Consistent marginals for the spin-(1, 3/2) XXZ dimerized J₁–J₂ chain

Each cell n ∈ ℤ has spins aₙ and bₙ of lengths 1 and 3/2 (ħ = 1), and

H = Σₙ [aˣₙbˣₙ + aʸₙbʸₙ + 2 (aᶻₙbᶻₙ + aˣₙaˣₙ₊₁ + aʸₙaʸₙ₊₁ + bˣₙbˣₙ₊₁ + bʸₙbʸₙ₊₁) + 0.25 (bˣₙaˣₙ₊₁ + bʸₙaʸₙ₊₁) + 0.5 bᶻₙaᶻₙ₊₁ + 4 (aᶻₙaᶻₙ₊₁ + bᶻₙbᶻₙ₊₁)].

Bound the ground-state energy per cell, e, by requiring a cluster's density matrix to look translation invariant.

Gaps and percentages come from the printed, rounded numbers, unless stated otherwise.

On the consecutive sites b₁, a₂, b₂, a₃, b₃ (written b₁…b₃), sharing each term equally among its copies gives

K = (1/2) (aˣ₂bˣ₂ + aʸ₂bʸ₂ + aˣ₃bˣ₃ + aʸ₃bʸ₃) + aᶻ₂bᶻ₂ + aᶻ₃bᶻ₃ + (1/8) (bˣ₁aˣ₂ + bʸ₁aʸ₂ + bˣ₂aˣ₃ + bʸ₂aʸ₃) + (1/4) (bᶻ₁aᶻ₂ + bᶻ₂aᶻ₃) + 2 (aˣ₂aˣ₃ + aʸ₂aʸ₃ + bᶻ₁bᶻ₂ + bᶻ₂bᶻ₃) + bˣ₁bˣ₂ + bʸ₁bʸ₂ + bˣ₂bˣ₃ + bʸ₂bʸ₃ + 4 aᶻ₂aᶻ₃,

whose translates add up to H. The lowest sectors of K begin at −14.303 for total Sᶻ = ±½ (96 states), −16.579 for ±3/2 (81) and −12.041 for ±5/2 (57). So e ≥ −16.579 (bounds are verified and rounded outwards). Averaged over translations, the true state has the same reduced density matrix (marginal) on b₁a₂b₂ and b₂a₃b₃, and minimizing ⟨K⟩ under that condition raises the bound to −16.378. To see what matters, each row below requires one more operator to have the same mean on all its copies in the cluster. Each was picked for its gain and simplicity, from up to 13 tried at that step. Any last rows that gained almost nothing are left out.

operator | copies' means in the previous optimal density matrix | e ≥ | part of the full gain so far | lost if only this row is dropped (from unrounded values)
(bᶻₙ)² | 2.159, 2.087, 2.162 | −16.448 | 65% | 43%
aˣₙbˣₙ + aʸₙbʸₙ | −0.12, −0.34 | −16.408 | 85% | 13%
bˣₙaˣₙ₊₁ + bʸₙaʸₙ₊₁ | 0.029, 0.076 | −16.385 | 97% | 11%
aᶻₙbᶻₙ | −1.254, −1.260 | −16.383 | 98% | 0.8%

The multipliers of these conditions add terms that cancel between translates. Rounded, they give the certificate

K′ = 0.75 (aˣ₂bˣ₂ + aʸ₂bʸ₂) + 0.25 (aˣ₃bˣ₃ + aʸ₃bʸ₃) + 1.5 aᶻ₂bᶻ₂ + 0.5 aᶻ₃bᶻ₃ − 0.75 (bˣ₁aˣ₂ + bʸ₁aʸ₂) + bˣ₂aˣ₃ + bʸ₂aʸ₃ + 0.25 bᶻ₁aᶻ₂ + 0.25 bᶻ₂aᶻ₃ + 2 (aˣ₂aˣ₃ + aʸ₂aʸ₃) + bˣ₁bˣ₂ + bʸ₁bʸ₂ + bˣ₂bˣ₃ + bʸ₂bʸ₃ + 4 aᶻ₂aᶻ₃ + 2 bᶻ₁bᶻ₂ + 2 bᶻ₂bᶻ₃ + (bᶻ₁)² − 2.5 (bᶻ₂)² + 1.5 (bᶻ₃)².

The lowest sectors of K′ begin at −16.335 for total Sᶻ = ±½, −16.386 for ±3/2 and −12.685 for ±5/2. So e ≥ −16.386. The last row's −16.383 uses the multipliers before rounding, and the full −16.378 uses all the conditions, in separate certificates.

Matrix-product states of bond dimension χ give e ≤ −15.708 (χ = 2), −15.956 (χ = 4), −15.966 (χ = 8) and −15.967 (χ = 16 to 32). The best product state found has −15.250, so the correlation energy is about 0.717. The table's three lower bounds impose no condition, equal means for the terms of H, and equal marginals. The gap from the third to −15.967 is given relative to the correlation energy.

best cluster tried of each length | states | no condition | terms of H | marginals | gap | time
a₁…b₂ | 144 | −17.174 | −17.174 | −17.173 | 168% | 0.4 s
b₁…b₃ | 576 | −16.579 | −16.423 | −16.378 | 57% | 0.8 s
a₁…b₃ | 1728 | −16.289 | −15.998 | −15.988 | 2.9% | 10 s

Hence −15.988 ≤ e ≤ −15.967. The lower bound comes from the marginals on a₁…b₃, by a separate certificate that is not printed. On a₁…b₃, operators outside H close 32% of the gap left at −15.998.

uncertified mean (a selection) | optimum on 5 spins | on 6 | trial state
aˣₙbˣₙ + aʸₙbʸₙ | −0.120 | −0.165 | −0.148
aᶻₙbᶻₙ | −1.260 | −1.400 | −1.411
bˣₙaˣₙ₊₁ + bʸₙaʸₙ₊₁ | 0.068 | 0.064 | 0.038
bᶻₙaᶻₙ₊₁ | 1.258 | 1.396 | 1.407
aˣₙaˣₙ₊₁ + aʸₙaʸₙ₊₁ | −0.671 | −0.271 | −0.250
bˣₙbˣₙ₊₁ + bʸₙbʸₙ₊₁ | −0.467 | −0.442 | −0.419
aᶻₙaᶻₙ₊₁ | −0.895 | −0.940 | −0.947
bᶻₙbᶻₙ₊₁ | −2.132 | −2.137 | −2.146

The optimum has entropy 1.25 bits on b₁…b₃ but 1.90 on b₁a₂b₂, a drop that no translation-invariant state can have. On a₁…b₃ the drop is 0.20 bits.

With coefficient g on O = aᶻₙaᶻₙ₊₁ + bᶻₙbᶻₙ₊₁, equal marginals within b₁…b₃ and freshly optimized trial states with χ ≤ 16 give:

g | e ≥ | e ≤ | product state | gap | ⟨O⟩ at the optimum | in the trial state
1 | −9.476 | −8.801 | −7.625 | 57% | −0.858 | −0.539
2 | −10.855 | −10.080 | −8.750 | 58% | −2.101 | −2.603
4 | −16.378 | −15.967 | −15.250 | 57% | −3.027 | −3.093
6 | −22.567 | −22.251 | −21.750 | 63% | −3.139 | −3.175
8 | −28.894 | −28.636 | −28.250 | 67% | −3.182 | −3.206